Kambe's coupling scheme for a Heisenberg magnet on a graph of six sites and twelve bonds

Site i has spin sᵢ and spin vector Sᵢ (ħ = 1). Find the lowest eigenvalue E₀, and the fields h at which the magnetization jumps when −hΣᵢ Sᵢᶻ is added, for
  (a) H = 3S₁·S₂ + S₁·S₄ + S₁·S₅ + S₁·S₆ + S₂·S₄ + S₂·S₅ + S₂·S₆ + S₃·S₄ + S₃·S₅ + S₃·S₆ + S₄·S₆ + S₅·S₆, with all spins 1
  (b) H = −2S₁·S₂ + 2S₁·S₄ + 2S₁·S₅ + 3S₁·S₆ + 2S₂·S₄ + 2S₂·S₅ + 3S₂·S₆ + 2S₃·S₄ + 2S₃·S₅ + 3S₃·S₆ + 3S₄·S₆ + 3S₅·S₆, with spin 3/2 on sites 1 and 2; 1 on sites 3, 4 and 5; 2 on site 6
  (c) H = 2S₁·S₂ + 5S₁·S₄ + 5S₁·S₅ + 2S₁·S₆ + 5S₂·S₄ + 5S₂·S₅ + 2S₂·S₆ + 5S₃·S₄ + 5S₃·S₅ + 2S₃·S₆ + 2S₄·S₆ + 2S₅·S₆, with all spins 1/2
  (d) H = 2S₁·S₂ + S₁·S₄ + S₁·S₅ + 2S₁·S₆ + S₂·S₄ + S₂·S₅ + 2S₂·S₆ + S₃·S₄ + S₃·S₅ + 2S₃·S₆ + 2S₄·S₆ + 2S₅·S₆, with all spins 1

(a) Let A = S₁ + S₂, B = A + S₃, C = S₄ + S₅, D = B + C, S = D + S₆. Then
  H = 3S₁·S₂ + B·C + D·S₆ = (3/2)A² − (1/2)B² − (1/2)C² + (1/2)S² − 7.
These squares commute, a group of spin p has the square p(p + 1), and only the triangle rule ties their spins. For each spin of each group, keep the least sum of the terms within it, with the spins of its two parts that reach it:
  For A, spin 0 gives 0; 1 gives 3; 2 gives 9
  For B, spin 0 from (1, 1) gives 3; 1 from (0, 1) gives −1; 2 from (1, 1) gives 3 − 3 = 0; 3 from (2, 1) gives 9 − 6 = 3
  For C, spin 0 gives 0; 1 gives −1; 2 gives −3
  For D, spin 0 from (2, 2) gives −3; 1 from (1, 2) gives −1 − 3 = −4; 2 from (1, 2) gives −1 − 3 = −4; 3 from (1, 2) gives −1 − 3 = −4; 4 from (2, 2) gives −3; 5 from (3, 2) gives 3 − 3 = 0
  For S, spin 0 from (1, 1) gives −4; 1 from (1, 1) gives −4 + 1 = −3; 2 from (1, 1) gives −4 + 3 = −1; 3 from (2, 1) gives −4 + 6 = 2; 4 from (3, 1) gives −4 + 10 = 6; 5 from (4, 1) gives −3 + 15 = 12; 6 from (5, 1) gives 21

So E₀ = −4 − 7 = −11, at total spin 0. Minimizing each square separately would give −16, 45% too low. The slopes of the lower convex hull of the last line are the fields: the magnetization jumps to 1 at h = 1, to 2 at h = 2, to 3 at h = 3, to 4 at h = 4, to 5 at h = 6 and to 6 at h = 9.

(b) With the same groups,
  H = −2S₁·S₂ + 2B·C + 3D·S₆ = −A² − B² − C² − (1/2)D² + (3/2)S² − 3/2.
The least partial sums are
  For A, spin 0 gives 0; 1 gives −2; 2 gives −6; 3 gives −12
  For B, spin 0 from (1, 1) gives −2; 1 from (2, 1) gives −6 − 2 = −8; 2 from (3, 1) gives −12 − 6 = −18; 3 from (3, 1) gives −12 − 12 = −24; 4 from (3, 1) gives −12 − 20 = −32
  For C, spin 0 gives 0; 1 gives −2; 2 gives −6
  For D, spin 0 from (2, 2) gives −18 − 6 = −24; 1 from (3, 2) gives −24 − 6 − 1 = −31; 2 from (4, 2) gives −32 − 6 − 3 = −41; 3 from (4, 2) gives −32 − 6 − 6 = −44; 4 from (4, 2) gives −32 − 6 − 10 = −48; 5 from (4, 2) gives −32 − 6 − 15 = −53; 6 from (4, 2) gives −32 − 6 − 21 = −59
  For S, spin 0 from (2, 2) gives −41; 1 from (3, 2) gives −44 + 3 = −41; 2 from (4, 2) gives −48 + 9 = −39; 3 from (5, 2) gives −53 + 18 = −35; 4 from (6, 2) gives −59 + 30 = −29; 5 from (6, 2) gives −59 + 45 = −14; 6 from (6, 2) gives −59 + 63 = 4; 7 from (6, 2) gives −59 + 84 = 25; 8 from (6, 2) gives −59 + 108 = 49

So E₀ = −41 − 3/2 = −85/2, at total spin 0 or 1. Minimizing each square separately would give −121/2, 42% too low. The magnetization jumps to 2 at h = 2, to 3 at h = 4, to 4 at h = 6, to 5 at h = 15, to 6 at h = 18, to 7 at h = 21 and to 8 at h = 24.

(c) With the same groups,
  H = 2S₁·S₂ + 5B·C + 2D·S₆ = A² − (5/2)B² − (5/2)C² + (3/2)D² + S² − 9/4.
The least partial sums are
  For A, spin 0 gives 0; 1 gives 2
  For B, spin 1/2 from (0, 1/2) gives −15/8; 3/2 from (1, 1/2) gives 2 − 75/8 = −59/8
  For C, spin 0 gives 0; 1 gives −5
  For D, spin 1/2 from (3/2, 1) gives −59/8 − 5 + 9/8 = −45/4; 3/2 from (3/2, 1) gives −59/8 − 5 + 45/8 = −27/4; 5/2 from (3/2, 1) gives −59/8 − 5 + 105/8 = 3/4
  For S, spin 0 from (1/2, 1/2) gives −45/4; 1 from (1/2, 1/2) gives −45/4 + 2 = −37/4; 2 from (3/2, 1/2) gives −27/4 + 6 = −3/4; 3 from (5/2, 1/2) gives 3/4 + 12 = 51/4

So E₀ = −45/4 − 9/4 = −27/2, at total spin 0. Minimizing each square separately would give −31/2, 15% too low. The magnetization jumps to 1 at h = 2, to 2 at h = 17/2 and to 3 at h = 27/2.

(d) With the same groups,
  H = 2S₁·S₂ + B·C + 2D·S₆ = A² − (1/2)B² − (1/2)C² − (1/2)D² + S² − 6.
The least partial sums are
  For A, spin 0 gives 0; 1 gives 2; 2 gives 6
  For B, spin 0 from (1, 1) gives 2; 1 from (0, 1) gives −1; 2 from (1, 1) gives 2 − 3 = −1; 3 from (2, 1) gives 6 − 6 = 0
  For C, spin 0 gives 0; 1 gives −1; 2 gives −3
  For D, spin 0 from (2, 2) gives −1 − 3 = −4; 1 from (1, 2) gives −1 − 3 − 1 = −5; 2 from (1, 2) gives −1 − 3 − 3 = −7; 3 from (1, 2) gives −1 − 3 − 6 = −10; 4 from (2, 2) gives −1 − 3 − 10 = −14; 5 from (3, 2) gives −3 − 15 = −18
  For S, spin 0 from (1, 1) gives −5; 1 from (2, 1) gives −7 + 2 = −5; 2 from (3, 1) gives −10 + 6 = −4; 3 from (4, 1) gives −14 + 12 = −2; 4 from (5, 1) gives −18 + 20 = 2; 5 from (5, 1) gives −18 + 30 = 12; 6 from (5, 1) gives −18 + 42 = 24

So E₀ = −5 − 6 = −11, at total spin 0 or 1. Minimizing each square separately would give −30, 173% too low. The magnetization jumps to 2 at h = 1, to 3 at h = 2, to 4 at h = 4, to 5 at h = 10 and to 6 at h = 12.